Bosons with frustrated hopping on the triangular tube at filling 1/3

Each site of the infinite triangular tube (three legs, joined by a triangle of rungs at every step) holds any number of bosons, n = b†b. A site has 2 leg bonds and 2 rung bonds.
H = Σ_leg K_ij + 2 Σ_rung K_ij + Σ u_i, with K_ij = b_i†b_j + h.c. and u = 10n(n − 1).
Bound e, the lowest energy per site at mean density ⟨n⟩ = 1/3.

Bounds and percentage ranges are rounded outwards (lower ends down, upper ends up). Gaps and other percentages come from the printed numbers.

Anderson's bound writes H as a sum of overlapping cluster Hamiltonians h, each at least its lowest level. A chemical potential handles the density: replacing u by v = u + 6n shifts e by 2. Each h conserves N = Σ n, so small N can be diagonalized (levels at or near the minimum are rounded down, to certified floors). For the tail of large N, h is bounded by a sum of one-site floors, since ±K_ij ≤ n_i + n_j.
A leg bond has h = K₁₂ + (1/6)(v₁ + v₂). On |0, 2⟩, |1, 1⟩, |2, 0⟩ it is [16/3, √2, 0; √2, 2, √2; 0, √2, 16/3]. For N = 0…2 the lowest levels are 0, −0.0001, 1.063. For whole n the floor is (5/3)n² − (5/3)n ≥ 0 on each end, so h ≥ 0 for all N.
A rung bond has 2 times the h of a leg bond.
So e ≥ −2 − 0.0001 − 0.0002 ≥ −2.001.

For the star of bonds around a site, let h be 0.52u + 2.13n at the centre, plus the mean of 0.19u + 0.62n + K over its 2 leg neighbours, plus the mean of 0.29u + 1.37n + 2K over its 2 rung neighbours. For N = 0…5 the lowest levels are 0, −0.4048, −0.4044, −0.151, 0.415, 1.642. For whole n the floor is 5.2n² − 6.07n ≥ 1.7n − 2.57 on the centre, 0.95n² − 1.14n ≥ 1.7n − 1.89 on each of 2 tips and 1.45n² − 1.765n ≥ 1.7n − 2.015 on each of 2 tips, so h ≥ 1.7N − 10.38, which is at least −0.18 from N = 6 on. The stars add up to H with u replaced by u + 4.12n, so e ≥ −103/75 − 0.4048 ≥ −1.779.

Trial states bound e from above. The best Gutzwiller product of one-site states that was found has probabilities P(0), P(1), … ≈ 0.671, 0.324, 0.005, <0.001, … with |⟨b⟩| = 0.52; its phases are optimized over a 6-site cell. From its unrounded amplitudes, on-site energy 0.0906 and hopping −1.0855 give e ≤ −0.994. Products of clusters of 2 sites, holding 1/6 of the leg bonds and 1/3 of the rung bonds, give −1.008. Matrix-product states of bond dimension 2, 4, 8 and 12 give −0.994, −1.050, −1.062 and −1.069.

In the table, a cluster's bonds first have equal weights within a class, each with its share of its ends. Then each u, n and bond gets its own weight. The chemical potential is optimized for every entry. Sectors up to the listed N (lower for a row's smaller clusters) are certified one by one. A star's rim is the bonds among its tips. Gaps from the reweighted bounds to −1.069 are relative to T = 1.14, the size of the hopping energy in the matrix-product state.
clusters | sites | N ≤ | states in the largest sector | e ≥ (equal) | e ≥ (reweighted) | gap | seconds
bonds | 2, 2 | 24 | 25 | −2.001 | −2.001 | 82% | 0.4
pairs of adjacent bonds of one class | 3, 3 | 4 | 15 | −2.001 | −2.001 | 82% | 0.1
triangles + leg bonds | 3, 2 | 4 | 15 | −1.501 | −1.334 | 23% | 0.08
4-rings | 4 | 5 | 56 | −1.829 | −1.829 | 67% | 0.05
stars | 5 | 6 | 210 | −1.780 | −1.778 | 62% | 0.3
stars with their rims | 5 | 7 | 330 | −1.225 | −1.187 | 10% | 0.8
sections 2 sites long | 6 | 7 | 792 | −1.167 | −1.167 | 8.6% | 0.6

At the optimum the 6-site cluster has N = 2, and P(n) ≈ 0.669, 0.329, 0.002, <0.001, …, against 0.670, 0.327, 0.003, <0.001, … in the matrix-product state. Thus −1.167 ≤ e ≤ −1.069, and the Gutzwiller bound is too high by 6.5% to 16% of T.

With the hopping scaled by s, using reweighted sections 2 sites long:
s | e ≥ | Gutzwiller e ≤ | its largest |⟨b⟩|
1/4 | −0.282 | −0.229 | 0.49
1/2 | −0.571 | −0.472 | 0.50
3/4 | −0.866 | −0.728 | 0.51
5/4 | −1.472 | −1.270 | 0.53
3/2 | −1.780 | −1.554 | 0.54
2 | −2.405 | −2.139 | 0.55
As e is concave in s, the true hopping energy at s = 1 is at least (−2.405 + 1.069)/1 = −1.336 and at most (−1.069 + 0.282)/0.75 < −1.049.